Extended Bose–Hubbard model on the chain at filling 1/3

Each site of the infinite chain holds any number of bosons, n = b†b. A site has 2 neighbours.
H = −Σ_⟨ij⟩ K_ij + 3 Σ_⟨ij⟩ n_i n_j + Σ u_i, with K_ij = b_i†b_j + h.c. and u = 5n(n − 1).
Bound e, the lowest energy per site at mean density ⟨n⟩ = 1/3.

Bounds and percentage ranges are rounded outwards (lower ends down, upper ends up). Gaps and other percentages come from the printed numbers.

Anderson's bound writes H as a sum of overlapping cluster Hamiltonians h, each at least its lowest level. A chemical potential handles the density: replacing u by v = u + 2n shifts e by 2/3. Each h conserves N = Σ n, so small N can be diagonalized (levels at or near the minimum are rounded down, to certified floors). For the tail of large N, h is bounded by a sum of one-site floors, since ±K_ij ≤ n_i + n_j, and n_i n_j ≥ 0.
A bond has h = −K₁₂ + 3n₁n₂ + ½(v₁ + v₂). On |1, 1⟩, |2, 0⟩ (symmetrized) it is [5, −2; −2, 7]. For N = 0…2 the lowest levels are 0, −0.0001, 3.764. For whole n the floor is 2.5n² − 2.5n ≥ 0 on each end, so h ≥ 0 for all N. So e ≥ −2/3 − 0.0001 ≥ −0.667.

Trial states bound e from above. The best Gutzwiller product of one-site states that was found has probabilities P(0), P(1), … ≈ 0.671, 0.324, 0.005, <0.001, … with |⟨b⟩| = 0.52. From its unrounded amplitudes, on-site energy 0.0453, neighbours' interaction 0.3333 and hopping −0.5428 give e ≤ −0.164. Products of clusters of 2 sites, holding 1/2 of the bonds, give −0.312. Matrix-product states of bond dimension 2, 4, 8 and 12 give −0.477, −0.493, −0.496 and −0.496.

In the table, a cluster's bonds first have equal weights within a class, each with its share of its ends. Then each u, n, K_ij and n_i n_j gets its own weight. The chemical potential is optimized for every entry. Sectors up to the listed N are certified one by one, on symmetric states, which hold the lowest level by Perron–Frobenius. A star is all the bonds at one site. An asterisk means that the tail's floor is reached, so a higher N could do better. Gaps from the reweighted bounds to −0.496 are relative to T = 0.545, the size of the hopping energy in the matrix-product state.
clusters | sites | N ≤ | states in the largest sector | e ≥ (equal) | e ≥ (reweighted) | gap | seconds
bonds | 2 | 24 | 13 | −0.667 | −0.667 | 31% | 0.06
stars | 3 | 4 | 9 | −0.667 | −0.667 | 31% | 0.06
4 consecutive sites | 4 | 5 | 28 | −0.559 | −0.555 | 11% | 0.07
5 consecutive sites | 5 | 6 | 110 | −0.565 | −0.536 | 7.3% | 0.1
6 consecutive sites | 6 | 8 | 651 | −0.575 | −0.535* | 7.2% | 0.6
7 consecutive sites | 7 | 10 | 4032 | −0.539 | −0.519 | 4.2% | 1
8 consecutive sites | 8 | 11 | 15912 | −0.540 | −0.514 | 3.3% | 4
9 consecutive sites | 9 | 12 | 63090 | −0.546 | −0.514* | 3.3% | 37
10 consecutive sites | 10 | 13 | 248710 | −0.529 | −0.508* | 2.2% | 160

For the 10 consecutive sites, leaving the weights of n, of u or of the bonds unoptimized gives −0.510, −0.510 or −0.522. With all weights free, also making equivalent sites agree on every P(n) up to n = 4 adds nothing visible. Thus −0.508 ≤ e ≤ −0.496, and the Gutzwiller bound is too high by 60% to 64% of T.

With the hopping scaled by s, using reweighted 7 consecutive sites:
s | e ≥ | Gutzwiller e ≤ | its largest |⟨b⟩|
1/4 | −0.120 | −0.007 | 0.48
1/2 | −0.247 | −0.029 | 0.49
3/4 | −0.381 | −0.074 | 0.53
5/4 | −0.661 | −0.302 | 0.53
3/2 | −0.805 | −0.443 | 0.54
2 | −1.102 | −0.736 | 0.55
As e is concave in s, the true hopping energy at s = 1 is at least (−1.102 + 0.496)/1 = −0.606 and at most (−0.496 + 0.12)/0.75 < −0.501.